Ising model on the lattice of corner-sharing octahedra, with J₁, J₂, J₃, J₄ and h

The infinite lattice of corner-sharing octahedra consists of the integer points (x, y, z) with exactly one odd coordinate, with metric R² = x² + y² + z². Each site has a spin σ = ±1, and H = Σ J σᵢσⱼ − Σ h σᵢ, counting each pair once, with couplings labelled by symmetry class.

class | R² | example | pairs per site
1 | 2 | (1,0,0) to (0,1,0) | 4
2 | 4 | (0,1,0) to (2,1,0), ends share 2 class-1 neighbours | 2
3 | 6 | (2,1,0) to (0,0,1) | 8
4 | 8 | (−1,0,0) to (1,2,0), a site at its midpoint | 4

Bound the ground-state energy per site, E₀, for (J₁, J₂, J₃, J₄, h) = (4, 2, −1, 1, 17), (3, −2, 1, 2, 5), (3, 2, 1, 1, 22), (20, −6, 3, 8, 125), (12, 5, 1, 1, 33) and (4, 1, 1, 1, 6).

With spatial averages M = ⟨σ⟩ and C = ⟨σᵢσⱼ⟩, the energy per site is E = 4J₁C₁ + 2J₂C₂ + 8J₃C₃ + 4J₄C₄ − hM. An inequality that holds in every state of a small cluster can be averaged over all the cluster's symmetry images. That makes it a linear constraint on these moments in any configuration, periodic or not. Below, a, b, c, … are the values on a cluster's sites, in order, and brackets give the classes of their pairs. Each step adds a constraint that the last optimum violates, and minimizes E again. The steps were picked from a wider search, with the final certificate known.

For (4, 2, −1, 1, 17), E = −17M + 16C₁ + 4C₂ − 8C₃ + 4C₄. Term by term, E ≥ −49 at the moments (M, C₁, C₂, C₃, C₄) = (1, −1, −1, 1, −1).
On the pair a (1,0,0), b (0,1,0) [in class 1], L₁ = ⟨(1−a)(1−b)⟩ = 1 − 2M + C₁ ≥ 0. It was −2 at the last optimum; now linear programming gives E ≥ −32 at (0, −1, −1, 1, −1).
On the triangle a (0,−1,0), b (2,1,0), c (1,0,2) [ac, bc in class 3; ab in 4], ⟨(a+b−c)²⟩ = 3 − 4C₃ + 2C₄ ≥ 1, as the sum is odd, so L₂ = 1 − 2C₃ + C₄ ≥ 0. It was −2; now E ≥ −24 at (0, −1, −1, 1, 1).
On (1,0,0), (0,1,0), (0,0,1) [all pairs in class 1], (a+b+c)² ≥ 1 gives L₃ = 1 + 3C₁ ≥ 0. It was −2; now E ≥ −19 at (1/3, −1/3, −1, 1, 1).
On (0,1,0), (2,1,0) [in class 2], L₄ = ⟨(1−a)(1−b)⟩ = 1 − 2M + C₂ ≥ 0. It was −2/3; now E ≥ −49/3 at (1/3, −1/3, −1/3, 1, 1).
On (1,2,0), (0,0,1), (2,0,1) [bc in 2; ab, ac in 3], (b+c−a)² ≥ 1 gives L₅ = 1 + C₂ − 2C₃ ≥ 0. It was −4/3, but (1/3, −1/3, −1/3, 1/3, −1/3) still reaches −49/3.
On the square a (1,0,0), b (0,1,0), c (2,1,0), d (1,2,0) [ab, ac, bd, cd in 1; ad, bc in 2], ⟨(a+b+c+d−1)²⟩ = 5 − 8M + 8C₁ + 4C₂ ≥ 1, so L₆ = 1 − 2M + 2C₁ + C₂ ≥ 0. It was −2/3; now E ≥ −41/3 at (1/3, −1/3, 1/3, 2/3, 1/3).
On a (0,−1,0), b (1,0,0), c (2,1,0), d (1,0,2) [ab, bc in 1; bd in 2; ad, cd in 3; ac in 4], ⟨(a+b+c−d−1)²⟩ = 5 − 4M + 4C₁ − 2C₂ − 4C₃ + 2C₄ ≥ 1, so L₇ = 2 − 2M + 2C₁ − C₂ − 2C₃ + C₄ ≥ 0. It was −2/3; now E ≥ −25/2 at (1/2, 0, 0, 1/2, 0).
The certificate is E + 25/2 = L₁ + (9/4)L₂ + (23/4)L₆ + (7/4)L₇, in which no term is negative. From above, a search of periodic cells suggests σ = −1 only at (2,1,0), (2,3,0), (0,0,1), (1,2,2), (3,2,2), (0,0,3), with periods (4,0,0), (0,4,0), (0,0,4) (24-site cell). Per cell 48 of 96, 24 of 48, 48 of 192 and 48 of 96 pairs are antiparallel, which matches the optimum, so E₀ = −25/2.
Relative to the ordering energy (a uniformly random configuration’s energy minus this one’s), 25/2, the gap went 292%, 156%, 92%, 52%, 31%, 31%, 9.3%, 0, and dropping one constraint reopens it to 9.3% (L₂), 31% (L₆) or 9.3% (L₇). Dropping just L₁ costs nothing. For general couplings the multipliers are h − 4J₁ on L₁, (4J₂ + 8J₃ + 24J₄ + h − 8J₁)/4 on L₂, −4J₃ − 4J₄ on L₅, (8J₁ + 4J₂ + 8J₃ + 8J₄ − h)/4 on L₆ and (8J₁ − 4J₂ − 8J₃ − 8J₄ − h)/4 on L₇. Varying h alone, the proof holds for 16 ≤ h ≤ 24.

For (3, −2, 1, 2, 5), E = −5M + 12C₁ − 4C₂ + 8C₃ + 8C₄. With L₁ to L₇, E ≥ −77/3 at (1/3, −1/3, 1, −1, −1).
On (−1,0,0), (1,2,0) [in class 4], L₈ = ⟨(1−a)(1−b)⟩ = 1 − 2M + C₄ ≥ 0. It was −2/3; now E ≥ −24 at (0, −1/3, 1, −1, −1).
On (0,−1,0), (1,0,0), (2,1,0) [ab, bc in 1; ac in 4], (a+b+c)² ≥ 1 gives L₉ = 1 + 2C₁ + C₄ ≥ 0. It was −2/3; now E ≥ −61/3 at (1/3, −1/3, 1, −1, −1/3).
On the sites of L₂, (a+b+c)² ≥ 1 gives L₁₀ = 1 + 2C₃ + C₄ ≥ 0. It was −4/3; now E ≥ −15 at (1/3, −1/3, 1, −1/3, −1/3).
On a (0,−1,0), b (1,0,0), c (2,1,0), d (0,0,1) [ab, ad, bc, bd in 1; cd in 3; ac in 4], ⟨(a+b+c+d−1)²⟩ = 5 − 8M + 8C₁ + 2C₃ + 2C₄ ≥ 1, so L₁₁ = 2 − 4M + 4C₁ + C₃ + C₄ ≥ 0. It was −4/3; now E ≥ −40/3 at (0, −1/3, 1, −1/3, −1/3).
On a (0,0,−1), b (0,−1,0), c (1,0,0), d (2,1,0), e (2,0,1) [ab, ac, bc, cd, ce, de in 1; ad, be in 3; ae, bd in 4], ⟨(a+b+c+d+e)²⟩ = 5 + 12C₁ + 4C₃ + 4C₄ ≥ 1, so L₁₂ = 1 + 3C₁ + C₃ + C₄ ≥ 0. It was −2/3; now E ≥ −159/13 at (3/13, −1/13, 1, −3/13, −7/13).
On (0,1,0), (2,1,0), (0,0,1) [ac in 1; ab in 2; bc in 3], (b+c−a)² ≥ 1 gives L₁₃ = 1 − C₁ − C₂ + C₃ ≥ 0. It was −2/13; now E ≥ −12 at (0, 0, 1, 0, −1).
The certificate is E + 12 = (5/2)L₈ + L₁₀ + (9/2)L₁₂ + (3/2)L₁₃ + (5/2)(1 − C₂). Take σ = −1 only at (1,0,0), (0,1,0), (2,1,0), (1,2,0), (0,0,1), (2,0,1), (0,2,1), (2,2,1), (1,0,2), (0,1,2), (2,1,2), (1,2,2), with periods (4,0,0), (0,4,0), (0,0,4) (24-site cell). Per cell 48 of 96, 0 of 48, 96 of 192 and 96 of 96 pairs are antiparallel, which matches the optimum, so E₀ = −12.
Relative to the ordering energy, 12, the gap went 114%, 100%, 69%, 25%, 11%, 1.9%, 0, and dropping one constraint reopens it to 3.3% (L₈), 11% (L₁₂) or 1.9% (L₁₃). Dropping just L₁₀ costs nothing. As M = −(1/2)L₈ + L₁₀ − (1/2)L₁₂ − (3/2)L₁₃ + (3/2)(1 − C₂), any configuration within ε of E₀ has −ε ≤ M ≤ ε.

For (3, 2, 1, 1, 22), E = −22M + 12C₁ + 4C₂ + 8C₃ + 4C₄. With L₁ to L₁₃, E ≥ −15 at (1/2, 0, 0, −1, 1).
On the sites of L₅, (a+b+c)² ≥ 1 gives L₁₄ = 1 + C₂ + 2C₃ ≥ 0. It was −1; now E ≥ −14 at (3/5, 1/5, 1/5, −3/5, 1/5).
On the tetrahedron a (2,1,0), b (0,0,1), c (0,2,1), d (2,1,2) [ad, bc in 2; ab, ac, bd, cd in 3], ⟨(a+b+c+d−1)²⟩ = 5 − 8M + 4C₂ + 8C₃ ≥ 1, so L₁₅ = 1 − 2M + C₂ + 2C₃ ≥ 0. It was −6/5; now E ≥ −11 at (1/2, 0, 0, 0, 0).
On a (1,0,0), b (0,1,0), c (2,1,0), d (0,0,1), e (2,0,1) [ab, ac, ad, ae, bd, ce in 1; bc, de in 2; be, cd in 3], ⟨(a+b+c+d+e−2)²⟩ = 9 − 20M + 12C₁ + 4C₂ + 4C₃ ≥ 1, so L₁₆ = 2 − 5M + 3C₁ + C₂ + C₃ ≥ 0. It was −1/2; now E ≥ −118/11 at (3/11, −1/11, −3/11, −1/11, −5/11).
On the rectangle a (0,0,−1), b (0,−1,0), c (2,1,0), d (2,0,1) [ab, cd in 1; ac, bd in 3; ad, bc in 4], ⟨(a+b+c+d−1)²⟩ = 5 − 8M + 4C₁ + 4C₃ + 4C₄ ≥ 1, so L₁₇ = 1 − 2M + C₁ + C₃ + C₄ ≥ 0. It was −2/11; now E ≥ −10 at (1/3, 0, −1/3, 0, −1/3).
The certificate is E + 10 = L₆ + L₁₅ + 2L₁₆ + 4L₁₇. Take σ = −1 only at (1,0,0), (3,0,0), (0,0,1), (0,0,3), with periods (2,2,2), (2,−2,2), (−2,2,2) (12-site cell). Per cell 24 of 48, 16 of 24, 48 of 96 and 32 of 48 pairs are antiparallel, which matches the optimum, so E₀ = −10.
Relative to the ordering energy, 10, the gap went 50%, 40%, 10%, 7.3%, 0, and dropping one constraint reopens it to 3.3% (L₆), 5.0% (L₁₅), 10% (L₁₆) or 7.3% (L₁₇). The simpler choice of σ = −1 only where y ≡ 1 mod 2 (3-site cell) has moments (1/3, −1/3, 1, −1/3, 1), so the certificate's nonzero terms are L₆ = 2/3, L₁₅ = 2/3 and L₁₇ = 2/3, and it lies 2/3 + 2/3 + 4·(2/3) = 4 above the lower bound.

For (20, −6, 3, 8, 125), E = −125M + 80C₁ − 12C₂ + 24C₃ + 32C₄. With L₁ to L₁₇, E ≥ −149/2 at (1/2, 0, 1, 0, 0).
On the sites of L₁₂, ⟨(a+b+c+d+e−2)²⟩ = 9 − 20M + 12C₁ + 4C₃ + 4C₄ ≥ 1, so L₁₈ = 2 − 5M + 3C₁ + C₃ + C₄ ≥ 0. It was −1/2; now E ≥ −979/15 at (1/5, −1/5, 1, −1/15, −1/3).
On the sites of L₁₃, (a−b+c)² ≥ 1 gives L₁₉ = 1 + C₁ − C₂ − C₃ ≥ 0. It was −2/15; now E ≥ −193/3 at (1/3, 0, 1, 0, −1/3).
The certificate is E + 193/3 = (1/3)L₈ + (34/3)L₁₇ + (61/3)L₁₈ + (23/3)L₁₉ + (13/3)(1 − C₂). Take σ = −1 only at (0,1,0), (0,0,1), (0,2,1), (0,1,2), with periods (2,0,0), (0,4,0), (0,0,4) (12-site cell). Per cell 24 of 48, 0 of 24, 48 of 96 and 32 of 48 pairs are antiparallel, which matches the optimum, so E₀ = −193/3.
Relative to the ordering energy, 193/3, the gap went 16%, 1.5%, 0, and dropping one constraint reopens it to 3.5% (L₁₇), 16% (L₁₈) or 1.5% (L₁₉). Dropping just L₈ costs nothing. For general couplings the multipliers are (4J₄ + h − 6J₁ − 12J₃)/3 on L₈, (6J₁ + 12J₃ + 16J₄ − 2h)/3 on L₁₇, (h − 8J₄)/3 on L₁₈, (6J₁ − 12J₃ + 8J₄ − h)/3 on L₁₉ and (12J₃ + h − 6J₁ − 6J₂ − 8J₄)/3 on (1 − C₂). Varying h alone, the proof holds for 124 ≤ h ≤ 142.

For (12, 5, 1, 1, 33), E = −33M + 48C₁ + 10C₂ + 8C₃ + 4C₄. With L₁ to L₁₉, E ≥ −133/6 at (1/6, −1/3, 0, −1/6, 1/6).
On the sites of L₁₂, ⟨(a+b+2c+d+e−1)²⟩ = 9 − 12M + 20C₁ + 4C₃ + 4C₄ ≥ 1, so L₂₀ = 2 − 3M + 5C₁ + C₃ + C₄ ≥ 0. It was −1/6; now E ≥ −199/9 at (1/9, −1/3, −1/9, −1/3, 1/3).
On the sites of L₁₆, ⟨(2a+b+c+d+e−1)²⟩ = 9 − 12M + 20C₁ + 4C₂ + 4C₃ ≥ 1, so L₂₁ = 2 − 3M + 5C₁ + C₂ + C₃ ≥ 0. It was −4/9; now E ≥ −103/5 at (1/5, −1/5, −1/5, −1/5, −1/5).
On a (0,0,−1), b (1,0,0), c (0,1,0), d (2,1,0), e (1,2,0), f (2,0,1) [ab, ac, bc, bd, bf, ce, de, df in 1; be, cd in 2; ad, ae, cf, ef in 3; af in 4], ⟨(a+b+c+d+e+f−1)²⟩ = 7 − 12M + 16C₁ + 4C₂ + 8C₃ + 2C₄ ≥ 1, so L₂₂ = 3 − 6M + 8C₁ + 2C₂ + 4C₃ + C₄ ≥ 0. It was −6/5; now E ≥ −121/6 at (1/6, −1/3, 0, 1/6, 0).
The certificate is E + 121/6 = (7/6)L₃ + (27/4)L₆ + (13/4)L₂₀ + (7/4)L₂₁ + (3/4)L₂₂. Take σ = −1 only at (0,1,0), (2,1,0), (0,3,0), (2,3,0), (0,0,1), (2,1,2), (1,2,2), (3,2,2), (2,3,2), (0,0,3), with periods (4,0,0), (0,4,0), (0,0,4) (24-site cell). Per cell 64 of 96, 24 of 48, 80 of 192 and 48 of 96 pairs are antiparallel, which matches the optimum, so E₀ = −121/6.
Relative to the ordering energy, 121/6, the gap went 9.9%, 9.6%, 2.1%, 0, and dropping one constraint reopens it to 0.53% (L₃), 9.4% (L₆), 2.2% (L₂₀), 1.2% (L₂₁) or 2.1% (L₂₂). For general couplings the multipliers are (8J₁ + 12J₂ − 8J₃ + 24J₄ − 5h)/6 on L₃, (12J₂ − 24J₃ + 24J₄ − h)/4 on L₆, (8J₄ + h − 4J₂ − 8J₃)/4 on L₂₀, (8J₃ + 3h − 12J₂ − 40J₄)/4 on L₂₁ and (4J₂ + 8J₃ + 8J₄ − h)/4 on L₂₂. Varying h alone, the proof holds for 92/3 ≤ h ≤ 172/5.

For (4, 1, 1, 1, 6), E = −6M + 16C₁ + 2C₂ + 8C₃ + 4C₄. With L₁ to L₂₂, E ≥ −13/2 at (−1/12, −1/4, 1/2, −3/4, 1/2).
On a cluster of 18 sites, optimized weights (not listed), checked on all 2¹⁸ states, give L₂₃ = 5 − 6M + 13C₁ + 2C₂ + 7C₃ + 3C₄ ≥ 0. It was −1/2; now E ≥ −6 at (1/5, −1/5, 2/5, −1/5, −1/5).
The certificate is E + 6 = L₁₂ + L₂₃. Take σ = −1 only at (1,0,0), (0,1,0), (0,1,2), with periods (2,0,0), (0,2,2), (0,2,−2) (6-site cell). Per cell 16 of 24, 4 of 12, 32 of 48 and 8 of 24 pairs are antiparallel, and the moments are (0, −1/3, 1/3, −1/3, 1/3), so E₀ = −6.
Relative to the ordering energy, 6, the gap went 8.3%, 0, and dropping one constraint reopens it to 11% (L₁₂) or 8.3% (L₂₃). The simpler choice of σ = −1 only where y ≡ 1 mod 2 (3-site cell) has moments (1/3, −1/3, 1, −1/3, 1), so the certificate's nonzero terms are L₁₂ = 2/3 and L₂₃ = 4/3, and it lies 2/3 + 4/3 = 2 above the lower bound.

The searches whose results were kept took 3 s.